The saturation field of a Heisenberg magnet on an infinite decorated chain of three sites per cell

Site i has spin sᵢ and spin vector Sᵢ (ħ = 1). H is the sum of h over all shifts of the site numbers by multiples of 3. When −BΣᵢ Sᵢᶻ is added, the fully polarized state is a ground state exactly when B ≥ B*. Enclose B* for
  (a) h = S₁·S₃ + 2S₁·S₄ + 3S₂·S₃ + 3S₂·S₆ + 3S₃·S₄ + 3S₃·S₆, with all spins 3/2
  (b) h = S₁·S₃ + 3S₁·S₄ + 2S₂·S₃ + 3S₂·S₆ + 2S₃·S₄ + 2S₃·S₆, with all spins 1
  (c) h = S₁·S₃ + S₁·S₄ + S₂·S₃ + S₂·S₆ + S₃·S₄ + S₃·S₆, with spin 1 on site 1; 2 on sites 2 and 3

Bounds are rounded outwards (lower ones down, upper ones up). Percentages come from the rounded numbers as printed.

(a) Put nᵢ = sᵢ − Sᵢᶻ ≥ 0 and let J be the couplings. Counted from the polarized state, the energy is Σ Jnᵢnⱼ + Σ (B − Σⱼ Jsⱼ)nᵢ plus the transverse exchange. With |A|² = A†A, that exchange is the cross part of W/2, where
  W = 2|S₁⁺ + S₄⁺|² + (1/2)|S₃⁺ + 4S₄⁺|² + 2|S₂⁺ + S₃⁺ + S₆⁺|² + (1/2)|2S₂⁺ + S₃⁺ + S₆⁺|² + (1/2)|S₃⁺ + 2S₄⁺ + S₆⁺|² + translates.
The rest of W is Σ κᵢSᵢ⁻Sᵢ⁺, and Sᵢ⁻Sᵢ⁺ = nᵢ(2sᵢ + 1 − nᵢ) ≤ 2sᵢnᵢ. Both W and Σ Jnᵢnⱼ are nonnegative and can be dropped. So no number of flips lowers the energy once B ≥ Σⱼ Jsⱼ + κᵢsᵢ at every site:
site | Σⱼ Jsⱼ | κᵢ | field
1 | 12 | 2 + 2 + 8 + 2 = 14 | 33
2 | 9 | 2 + 2 = 4 | 15
3 | 24 | 1/2 + 2 + 2 + 1/2 + 1/2 + 1/2 + 1/2 = 13/2 | 135/4
So B* ≤ 135/4.

One magnon, made by Σ uᵢSᵢ⁻, lowers the energy if B < Σ Jsᵢsⱼ(uᵢ − uⱼ)²/Σ sᵢuᵢ². With u = (1, 0, 5), changing sign from cell to cell,
  B* ≥ [(9/4)·4² + (9/2)·2² + (27/2)·5² + (27/4)·6² + (27/4)·10²]/[(3/2)·1² + (3/2)·5²] = 873/26 ≥ 33.5769.

Hence 33.5769 ≤ B* ≤ 33.75, a gap of 0.52% of the lower bound.

(b) Now
  W = 3|S₁⁺ + S₄⁺|² + (1/4)|4S₂⁺ + S₆⁺|² + (7/16)|2S₂⁺ + S₃⁺ + S₆⁺|² + (3/8)|3S₂⁺ + S₃⁺ + S₆⁺|² + (7/32)|2S₃⁺ + 2S₄⁺ + S₆⁺|² + (3/32)|3S₃⁺ + 2S₄⁺ + 2S₆⁺|² + (1/16)|3S₃⁺ + 3S₄⁺ + S₆⁺|² + translates.
It is enough that B reach these fields:
site | Σⱼ Jsⱼ | κᵢ | field
1 | 9 | 3 + 3 + 7/8 + 3/8 + 9/16 = 125/16 | 269/16
2 | 5 | 4 + 7/4 + 27/8 = 73/8 | 113/8
3 | 12 | 1/4 + 7/16 + 7/16 + 3/8 + 3/8 + 7/8 + 7/32 + 27/32 + 3/8 + 9/16 + 1/16 = 77/16 | 269/16
So B* ≤ 269/16.

With u = (5, 1, 8), changing sign from cell to cell,
  B* ≥ [3² + 3·10² + 2·7² + 3·9² + 2·13² + 2·16²]/[5² + 1² + 8²] = 50/3 ≥ 16.6666.

Hence 16.6666 ≤ B* ≤ 16.8125, a gap of 0.88% of the lower bound.

(c) Now
  W = |S₁⁺ + S₄⁺|² + (1/2)|2S₂⁺ + S₃⁺ + S₆⁺|² + (1/2)|S₃⁺ + 2S₄⁺ + S₆⁺|² + translates.
It is enough that B reach these fields:
site | Σⱼ Jsⱼ | κᵢ | field
1 | 6 | 1 + 1 + 2 = 4 | 10
2 | 4 | 2 | 8
3 | 10 | 1/2 + 1/2 + 1/2 + 1/2 = 2 | 14
So B* ≤ 14.

With u = (0, 0, 1), changing sign from cell to cell,
  B* ≥ [12·1² + 4·2²]/[2·1²] = 14. The bounds meet, so B* = 14.